Two protons and two neutrons in the 0f7/2 shell with a Gaussian force: bounds on the lowest I = 0, T = 0 level

Two protons and two neutrons occupy one j = 7/2 orbit, a finite basis of 16 states, as in the simplest model of ⁴⁴Ti on a ⁴⁰Ca core. In MeV,
H = −2 n₀ − 1.46 n₁ − 1.5 n₂ − 1.59 n₃ − 0.9 n₄ − 1.82 n₅ − 0.44 n₆ − 3.05 n₇,
where n_J counts the pairs of angular momentum J = 0, …, 7 (isospin 1 for even J, 0 for odd). The pair energies come, scaled and rounded, from an attraction ∝ exp(−r²/μ²) that acts only in even partial waves, with μ = 2 in units of the oscillator length. Bound E, the lowest of the three levels with total spin I = 0 and isospin T = 0.

Bounds are rounded outwards (lower ones down, upper ones up), and the certificate's collected terms down. Gaps and percentages come from the printed numbers.

⟨H⟩ depends only on the mean n_J ≥ 0, so minimizing it under any conditions that every state obeys bounds E from below. There are 4·3/2 = 6 pairs, so E ≥ 6·(−3.05) = −18.3. Written as a sum over pairs, T² fixes Y = n₀ + n₂ + n₄ + n₆ at T(T + 1)/2 + 3·4·2/8 = 3. Likewise I² fixes X = 2 n₁ + 6 n₂ + 12 n₃ + 20 n₄ + 30 n₅ + 42 n₆ + 56 n₇ at I(I + 1) + 4·2·j(j + 1) = 126. These sum rules give −13.92, at n₀ = 3, n₁ = 7/9 and n₇ = 20/9.

The square of the rank-k multipole operator (k = 2, …, 7) can't be negative. Recoupled into pairs, it is G_k = 4 + 2 Σ R_k(J) n_J ≥ 0, with R_k(J) = −8(−1)^J{7/2 7/2 J; 7/2 7/2 k} (a 6j symbol). The isovector one (k ≥ 1) is G′_k = 12 + 2 (Σ_(J even) − 3 Σ_(J odd)) R_k(J) n_J ≥ 0. The SO(5) quasi-spin Casimir gives n₀ = [(4 − v)(18 − v)/4 + t(t + 1)]/8 at seniority v and reduced isospin t. State counting allows (v, t) = (0, 0) and (4, 0), with n₀ = 9/4 and 0, so n₀ ≤ 9/4.

Of these 14 inequalities the minimum violates four. Each step imposes the violated one that raises the bound most. Bounds come from the unrounded minima.
1. Imposing n₀ ≤ 9/4 gives E ≥ −13.41, at n₀ = 9/4, n₁ = 31/36, n₂ = 3/4 and n₇ = 77/36. In its place, G₅ (which was −2.0) would give −13.47, G₇ (which was −0.79) would give −13.49 and G₃ (which was −2.0) would give −13.63.
2. G₃ = 4 − (462 n₀ + 286 n₁ + 22 n₂ − 186 n₃ − 202 n₄ + 6 n₅ + 238 n₆ − 98 n₇)/231 is −46/63 there. Imposing G₃ ≥ 0 gives E ≥ −13.34, at n₀ = 9/4, n₁ ≈ 0.518, n₂ = 3/4, n₃ ≈ 0.421 and n₇ = 169/82.
3. G₇ = 4 − (12870 n₀ − 10010 n₁ + 6006 n₂ − 2730 n₃ + 910 n₄ − 210 n₅ + 30 n₆ − 2 n₇)/6435 is −0.215 there. Imposing G₇ ≥ 0 gives E ≥ −13.29, at n₀ ≈ 2.15, n₁ ≈ 0.613, n₂ ≈ 0.853, n₃ ≈ 0.318 and n₇ ≈ 2.07.
Now all 14 hold, and n₀ ≤ 9/4 is no longer tight. For a certificate, subtract the conditions with rounded multipliers, collect terms, and give all 6 pairs the lowest coefficient:
H ≥ H − 0.215 G₃ − 0.248 G₇ − 0.446 (Y − 3) + 0.0289 (X − 126)
≥ −4.156 − 1.520 n₀ − 1.522 n₁ − 1.521 n₂ − 1.522 n₃ − 0.921 n₄ − 0.956 n₅ + 0.550 n₆ − 1.523 n₇
≥ −4.156 − 6·1.523 ≥ −13.30. The unrounded certificate, which isn't printed, proves the stronger −13.29.
Leaving out one group at a time, the linear program falls to −13.41 without the odd-rank G_k, and can spare seniority, the G′_k or the even-rank G_k.

Trial states in this sector bound E from above. The one of seniority 0, with n_J ≈ 2.25, 0.25, 0.14, 0.58, 0.25, 0.92, 0.36, 1.25, gives E ≤ −11.86. One of greatest G₂, with n_J ≈ 1.50, 0.83, 1.41, 0.16, 0.09, 0.01, 0.001, 2.00, gives E ≤ −12.77. The best I = 0, T = 0 vector in 72 determinants (10 ms), with n_J ≈ 1.68, 0.73, 1.22, 0.26, 0.08, 0.05, 0.03, 1.97, gives E ≤ −12.82. The best vector's excess of 0.48 MeV over −13.30 comes from the certificate's terms (multiplier times value in the unrounded state), led by 0.248·0.739 for G₇ (38%), 0.215·0.717 for G₃ (32%), 2.073·0.0257 for n₆ (11%), 0.602·0.0783 for n₄ (10%) and 0.567·0.0460 for n₅ (5%). The other 4% is rounding and smaller terms.

For O of the form a†a†a† (T1) or a†a†a (T2), the three-body terms of O†O + OO† ≥ 0 cancel, which leaves 37 matrix conditions on the n_J, of size ≤ 8. Step 3 violates twelve, above all T2 at rank 9/2 and isospin 1/2. That one implies −65 n₀ + 213 n₁ − 3 n₂ + 144 n₃ + 20 n₄ + 81 n₅ + 45 n₆ − 34 n₇ ≥ 0, where step 3 has −36, and this cut alone gives −13.12. With all 37, a minimum (uncertified) has n_J ≈ 1.76, 0.72, 1.19, 0.27, 0.00, 0.00, 0.04, 2.01.
conditions | E ≥ | gap | time
sum rules | −13.92 | 31% | <1 ms
linear program | −13.29 | 13% | 2 ms
+ T1 | −13.29 | 13% | 20 ms
+ T2 | −12.95 | 3.7% | 50 ms
Gaps to the upper bound are shares of the 3.55 MeV of binding below −9.27, the mean energy of all T = 0 states. So −12.95 ≤ E ≤ −12.82 MeV, with the lower bound from the T2 row, whose own certificate isn't printed.

For 4 nucleons and I = 0, each isospin has its own value of Y, and so its own two lower bounds and upper bound:
T | levels | linear program | + T1, T2 | E ≤
0 | 3 | −13.29 | −12.95 | −12.82
2 | 1 | −6.56 | −6.56 | −6.55
This proves that T = 0 lies lowest, by at least 6.26 MeV.